Freezing one spin at a time: a lower bound for a C₁₄H₁₄ dianion with one hexagon in the Hubbard model

The neutral parent is C₁₄H₁₄, with the SMILES [CH2]c1ccc(C(C=C)=CC=C)c([CH2])c1. Its 14 carbons, numbered in that order, have one π orbital each, and the 14 bonds are 1–2–…–8, 9–10–11, 12–13, 2–14, 5–12, 6–9 and 12–14. The Hamiltonian is H = −t Σ hᵢⱼ + U Σ nᵢ↑nᵢ↓, where hᵢⱼ = Σσ (c†ᵢσ cⱼσ + h.c.) hops along a bond. Here t = 1 and U = 3, so energies are in units of t.

We bound E₀, the lowest energy of this finite lattice model with 16 π electrons, from below using only 14×14 matrices.

Bounds are rounded outwards (lower ones down, upper ones up), unless marked “about”. Gaps and percentages come from the printed numbers.

The Hückel levels are ±2.330, ±1.879, ±1.414, ±1.262, ±1.095, ±0.496 and 0 (twice), so 16 free electrons close a shell below a gap of 0.496. Minimizing the one-body part and the interaction separately gives about −10.95. From above, the best determinant found, which breaks spin symmetry with |n↑ − n↓| up to 0.81, gives −3.588 and a matrix-product state of bond dimension 200 gives E₀ ≤ −5.160, a correlation energy of 1.572.

Every multiplet has a state with eight electrons of each spin. Write H = H↑ + H↓, where H↑ has the up spins' one-body terms and half of the interaction. The down electrons don't move in H↑ (a Falicov–Kimball model), so its minimum is found by freezing them on eight atoms, raising those by 1.5, and filling the lowest eight levels. H↓ has the same minimum. There are 3,003 patterns, and all were bounded in interval arithmetic in 0.3 s. These are the lowest eight and the highest two. A bond is cut if just one of its ends holds a frozen electron.

frozen on | equivalent patterns | bonds cut | moving electrons there | energy ≥
{2, 4, 5, 6, 7, 8, 10, 12} | 1 | 9 | 2.96 | −3.3078
{2, 3, 4, 6, 7, 8, 10, 12} | 1 | 10 | 3.00 | −3.2709
{2, 4, 6, 7, 8, 9, 10, 12} | 1 | 10 | 3.01 | −3.2598
{2, 3, 4, 5, 6, 8, 10, 12} | 1 | 9 | 2.98 | −3.2493
{2, 4, 5, 6, 8, 9, 10, 12} | 1 | 9 | 2.98 | −3.2358
{2, 4, 6, 7, 8, 10, 12, 14} | 1 | 10 | 3.01 | −3.2242
{2, 4, 6, 7, 9, 10, 11, 12} | 1 | 10 | 3.01 | −3.2234
{2, 4, 5, 6, 7, 9, 10, 12} | 1 | 8 | 2.97 | −3.2221
{1, 6, 7, 8, 9, 11, 13, 14} | 1 | 7 | 3.12 | −2.0901
{1, 7, 8, 9, 10, 11, 13, 14} | 1 | 6 | 3.17 | −2.0575

With {2, 4, 5, 6, 7, 8, 10, 12} frozen, the filled levels are −1.463, −1.129, −0.765, −0.474, −0.288, 0, 0.251 and 0.561, and the next is 1.666. Before rounding, the filled levels add up to the table's first energy, so E₀ ≥ 2×(−3.3078) = −6.6156. That closes 75% of the distance from −10.95 to the upper bound and leaves 93% of the correlation energy.

Nothing yet makes the frozen and the moving electrons share one density, as the two spins do at Sᶻ = 0 in any multiplet. Adding Σ wᵢ(nᵢ↑ − nᵢ↓) to H↑ and subtracting it from H↓ leaves H unchanged, and keeps the halves mirror images. A moving electron now pays wᵢ and a frozen one −wᵢ. The table gives densities per spin and atom for the pattern above, each rounded on its own, and tuned values of w, with w₁ = 0.

atom | frozen | moving | trial state | w
1 | 0 | 0.89 | 0.62 | 0
2 | 1 | 0.30 | 0.57 | −0.21
3 | 0 | 0.79 | 0.56 | −0.12
4 | 1 | 0.32 | 0.55 | −0.16
5 | 1 | 0.54 | 0.58 | −0.16
6 | 1 | 0.34 | 0.56 | −0.16
7 | 1 | 0.51 | 0.52 | −0.17
8 | 1 | 0.38 | 0.52 | −0.09
9 | 0 | 0.80 | 0.58 | −0.1
10 | 1 | 0.26 | 0.54 | −0.17
11 | 0 | 0.85 | 0.55 | −0.06
12 | 1 | 0.32 | 0.57 | −0.21
13 | 0 | 0.89 | 0.63 | 0
14 | 0 | 0.81 | 0.65 | −0.09

lowest patterns now | bonds cut | filled levels' sum ≥ | Σw over the pattern | energy ≥
{1, 3, 4, 6, 8, 10, 11, 12} | 11 | −3.8017 | −0.97 | −2.8317
{1, 2, 4, 6, 10, 11, 13, 14} | 9 | −3.6813 | −0.85 | −2.8313
{2, 3, 4, 6, 8, 9, 11, 12} | 11 | −3.9405 | −1.11 | −2.8305
{2, 4, 6, 8, 9, 11, 12, 13} | 12 | −3.8200 | −0.99 | −2.8300
{2, 4, 6, 8, 9, 11, 12, 14} | 11 | −3.9098 | −1.08 | −2.8298
{1, 3, 4, 6, 10, 11, 13, 14} | 10 | −3.5887 | −0.76 | −2.8287

So E₀ ≥ 2×(−2.8317) = −5.6634, and the gap shrinks by 65%, to 32% of the correlation energy. For other U and electron numbers N the same steps give:

U | N | a lowest pattern at w = 0 | bonds cut | E₀ ≥ | with tuned w | E₀ ≤ (determinant)
−4 | 16 | {1, 3, 5, 7, 9, 11, 13, 14} | 14 | −41.212 | −40.678 | −38.475
0.5 | 16 | {2, 4, 5, 6, 7, 8, 10, 12} | 9 | −14.976 | −14.710 | −14.619
2 | 16 | {2, 4, 5, 6, 7, 8, 10, 12} | 9 | −9.709 | −8.909 | −7.699
4 | 16 | {2, 4, 5, 6, 7, 8, 10, 12} | 9 | −3.755 | −2.755 | −0.099
8 | 16 | {2, 4, 5, 6, 7, 8, 10, 12} | 9 | 6.319 | 7.232 | 10.491
16 | 16 | {2, 3, 4, 5, 6, 7, 9, 12} | 6 | 23.781 | 24.361 | 27.526
3 | 14 | {2, 4, 6, 8, 9, 11, 12} | 13 | −10.174 | −10.174 | −8.154
3 | 18 | {2, 3, 4, 5, 6, 7, 10, 12, 14} | 6 | −1.583 | −0.394 | 1.449